Sharing out the kinetic energy in LiHeH₂⁶⁺ as a piece of the diamond lattice

Nuclei 1–4, of charges 3, 1, 2, 1, are fixed at (0,0,1), (1,1,0), (2,2,1) and (3,3,0), in units of 0.6/√3. An electron in ℝ³, at distances r₁, …, r₄ from them, has H = −½Δ − 3/r₁ − 1/r₂ − 2/r₃ − 1/r₄ in atomic units. How well do fragments of fewer than 4 nuclei bound its ground energy E from below?

Bounds are rounded outwards (lower ones down, upper ones up). Gaps, and the percentages of them closed, come from the printed bounds.

The point group is Cs, and no two sites are equivalent. The distances are
site | to 1 | to 2 | to 3 | to 4
1 | 0 | 0.6 | 0.980 | 1.51
2 | 0.6 | 0 | 0.6 | 0.980
3 | 0.980 | 0.6 | 0 | 0.6
4 | 1.51 | 0.980 | 0.6 | 0

If H is an average of Hamiltonians with charges on fewer sites, E is at least the average of their ground energies, since H's ground state is a trial state for each of these fragments. Single atoms do best with charge 7 each and the weights 3/7, 1/7, 2/7 and 1/7, which gives E ≥ −24.5. For more sites, a search with linear programs picks weights, and charges in steps of 0.5. Pairs are certified in spheroidal coordinates, larger fragments by Birman–Schwinger.

With nearest-neighbour pairs:
−½Δ − 5/r₁ − 1.5/r₂ (sites 0.6 apart) ≥ −15.05, weight 2/5
−½Δ − 5/r₁ − 2/r₂ ≥ −15.94, weight 1/5
−½Δ − 5/r₃ − 2.5/r₄ (sites 0.6 apart) ≥ −16.85, weight 2/5
The charges add up: (2/5)(5) + (1/5)(5) = 3 on {1}; (2/5)(1.5) + (1/5)(2) = 1 on {2}; (2/5)(5) = 2 on {3}; (2/5)(2.5) = 1 on {4}. So E ≥ −(2/5)(15.05) − (1/5)(15.94) − (2/5)(16.85) ≥ −15.95.

With all pairs:
−½Δ − 3/r₁ − 3.5/r₂ (sites 0.6 apart) ≥ −11.87, weight 14/97
−½Δ − 3.5/r₁ − 3.5/r₃ (sites 0.980 apart) ≥ −10.48, weight 380/679
−½Δ − 4/r₁ − 4/r₃ ≥ −12.86, weight 1/97
−½Δ − 3.5/r₁ − 3.5/r₄ (sites 1.51 apart) ≥ −8.69, weight 110/679
−½Δ − 4/r₂ − 3.5/r₄ (sites 0.980 apart) ≥ −11.91, weight 12/97
The charges add up: (14/97)(3) + (380/679)(3.5) + (1/97)(4) + (110/679)(3.5) = 3 on {1}; (14/97)(3.5) + (12/97)(4) = 1 on {2}; (380/679)(3.5) + (1/97)(4) = 2 on {3}; (110/679)(3.5) + (12/97)(3.5) = 1 on {4}. So E ≥ −(14/97)(11.87) − (380/679)(10.48) − (1/97)(12.86) − (110/679)(8.69) − (12/97)(11.91) ≥ −10.60.

With triples:
−½Δ − 3/r₁ − 1.5/r₂ − 2.5/r₃ (sites 0.6, 0.980, 0.6 apart) ≥ −10.31, weight 8/15
−½Δ − 3/r₁ − 1.5/r₂ − 3/r₄ (sites 0.6, 1.51, 0.980 apart) ≥ −9.39, weight 2/15
−½Δ − 3/r₁ − 2/r₃ − 1.5/r₄ (sites 0.980, 1.51, 0.6 apart) ≥ −7.99, weight 2/15
−½Δ − 3/r₁ − 2/r₃ − 2/r₄ ≥ −8.55, weight 1/5
The charges add up: (8/15)(3) + (2/15)(3) + (2/15)(3) + (1/5)(3) = 3 on {1}; (8/15)(1.5) + (2/15)(1.5) = 1 on {2}; (8/15)(2.5) + (2/15)(2) + (1/5)(2) = 2 on {3}; (2/15)(3) + (2/15)(1.5) + (1/5)(2) = 1 on {4}. So E ≥ −(8/15)(10.31) − (2/15)(9.39) − (2/15)(7.99) − (1/5)(8.55) ≥ −9.53.

All 4 nuclei together, with 11 Sturmian shells each, give −9.374 ≤ E ≤ −9.341 in 2.0 s. Gaps are measured from −9.341.
fragments | site sets tried | lower | gap/(−E) | previous gap closed | added time
atoms | 4 | −24.5 | 162% | – | –
nearest-neighbour pairs | 3 | −15.95 | 71% | 56% | 0.5 s
all pairs | 6 | −10.60 | 13% | 81% | 0.3 s
triples | 4 | −9.53 | 2.0% | 85% | 11 s

By weight, the chosen pairs are 1.01 apart, against 0.878 over all 6 pairs. Searching again without one pair takes −10.60 to −14.86 for {1,3}, −11.35 for {1,4}, −11.04 for {1,2} and −10.71 for {2,4}. The pair bound lets each fragment choose its own state, with these uncertified moments:
state | ⟨−½Δ⟩ | ⟨1/r⟩ at 1 | ⟨1/r⟩ at 2 | ⟨1/r⟩ at 3 | ⟨1/r⟩ at 4
{1,2}, charges 3, 3.5 | 6.67 | 2.50 | 3.15 | – | –
{1,3}, charges 3.5, 3.5 | 5.54 | 2.29 | – | 2.29 | –
{1,3}, charges 4, 4 | 7.03 | 2.49 | – | 2.49 | –
{1,4}, charges 3.5, 3.5 | 5.46 | 2.02 | – | – | 2.02
{2,4}, charges 4, 3.5 | 7.11 | – | 3.44 | – | 1.50
all 4 | 4.3 | 2.55 | 1.99 | 1.55 | 0.903
On average they pay 5.90 of kinetic energy for 16.5 of attraction, where the real state pays 4.3 for 13.6.